Temple's inequality for a sum of exponentials

A particle in three dimensions has H = −∇² + V with V = −20e^(−2r) − 4e^(−3r) (ħ²/2m = 1). E₀ is its lowest energy. Enclose E₀ from the mean and variance of H in simple states, with a proved bound on the next level.

Bounds are rounded outwards (lower ones down, upper ones up), and energy variances are rounded up. Gaps and percentages come from the rounded numbers as printed.

The ground state has no node, so work among s states. On u = rψ, with u(0) = 0, H acts as −u″ + Vu. Put z = 1 − e^(−r) ∈ (0, 1), so that z′ = 1 − z and V = −24 + 52z − 32z² + 4z³.

Let E₁ be the bottom of the rest of the spectrum in this sector. The Hulthén potential V₀ = −6/z has levels eₙ = −(6 + (n + 1)²)²/(2n + 2)² while (n + 1)² < 6, and a continuum from −6. Since
  z(V − V₀ − 6) = 6 − 30z + 52z² − 32z³ + 4z⁴ = (1 − z)[(z − 1/2)²(24 − 4z) + z] ≥ 0
min–max gives E₁ ≥ −25/4 + 6 = −1/4.

If E₁ ≥ ρ, then (H − E₀)(H − ρ) ≥ 0, so a state of mean energy η < ρ and variance σ² gives Temple's bounds η − σ²/(ρ − η) ≤ E₀ ≤ η. Take ρ = −1/4.

For u = φ = z e^(−r), (H + 28)u = (3/z + 52z − 32z² + 4z³)φ. Averaging over the normalized φ², ⟨zⁿ⁺¹⟩/⟨zⁿ⟩ = (n + 3)/(n + 5), so ⟨1/z²⟩ = 6, ⟨1/z⟩ = 2, ⟨z⟩ = 3/5, ⟨z²⟩ = 2/5, ⟨z³⟩ = 2/7, ⟨z⁴⟩ = 3/14, ⟨z⁵⟩ = 1/6 and ⟨z⁶⟩ = 2/15. Then
  (u, (H + 28)u) = ⟨3/z + 52z − 32z² + 4z³⟩ = 6 + 156/5 − 64/5 + 8/7 = 894/35
  ‖(H + 28)u‖² = ⟨9/z² + 312 − 192z + 2728z² − 3328z³ + 1440z⁴ − 256z⁵ + 16z⁶⟩ = 54 + 312 − 576/5 + 5456/5 − 6656/7 + 2160/7 − 128/3 + 32/15 = 69214/105
so η = −28 + 894/35 = −86/35 and σ² = 69214/105 − (894/35)² < 6.75. Thus E₀ ≥ −86/35 − 6.75/(−1/4 + 86/35) = −19883/3605 > −5.5154.

For u = (1 + 5z/2)φ with φ = z e^(−2r), (H + 3)u = (5 − 81z/2 + 98z² − 76z³ + 10z⁴)φ. Averaging over the normalized φ², ⟨zⁿ⁺¹⟩/⟨zⁿ⟩ = (n + 3)/(n + 7), so ⟨z⟩ = 3/7, ⟨z²⟩ = 3/14, ⟨z³⟩ = 5/42, ⟨z⁴⟩ = 1/14, ⟨z⁵⟩ = 1/22, ⟨z⁶⟩ = 1/33, ⟨z⁷⟩ = 3/143 and ⟨z⁸⟩ = 15/1001. Then
  ‖u‖² = ⟨1 + 5z + 25z²/4⟩ = 1 + 15/7 + 75/56 = 251/56
  (u, (H + 3)u) = ⟨5 − 28z − 13z²/4 + 169z³ − 180z⁴ + 25z⁵⟩ = 5 − 12 − 39/56 + 845/42 − 90/7 + 25/22 = 1297/1848
  ‖(H + 3)u‖² = ⟨25 − 405z + 10481z²/4 − 8698z³ + 15860z⁴ − 15706z⁵ + 7736z⁶ − 1520z⁷ + 100z⁸⟩ = 25 − 1215/7 + 31443/56 − 21745/21 + 7930/7 − 7853/11 + 7736/33 − 4560/143 + 1500/1001 = 257/616
so η = −3 + (1297/1848)/(251/56) = −23552/8283 and σ² = (257/616)/(251/56) − (1297/8283)² < 0.0686. Thus E₀ ≥ −23552/8283 − 0.0686/(−1/4 + 23552/8283) > −2.8699.

So −2.8699 ≤ E₀ ≤ −2.8434, a gap of 0.93% of the binding energy. Numerically (uncertified) E₀ ≈ −2.84583. On the same scale the lower bounds −5.5154 and −2.8699 miss it by 94% and 0.85%, and the upper bounds −2.4571 and −2.8434 by 14% and 0.085%. By Eckart's inequality the last state has a squared overlap of at least (ρ − η)/(ρ − E₀) ≥ (85925/33132)/(−1/4 + 2.8699) ≥ 0.989 with the true one.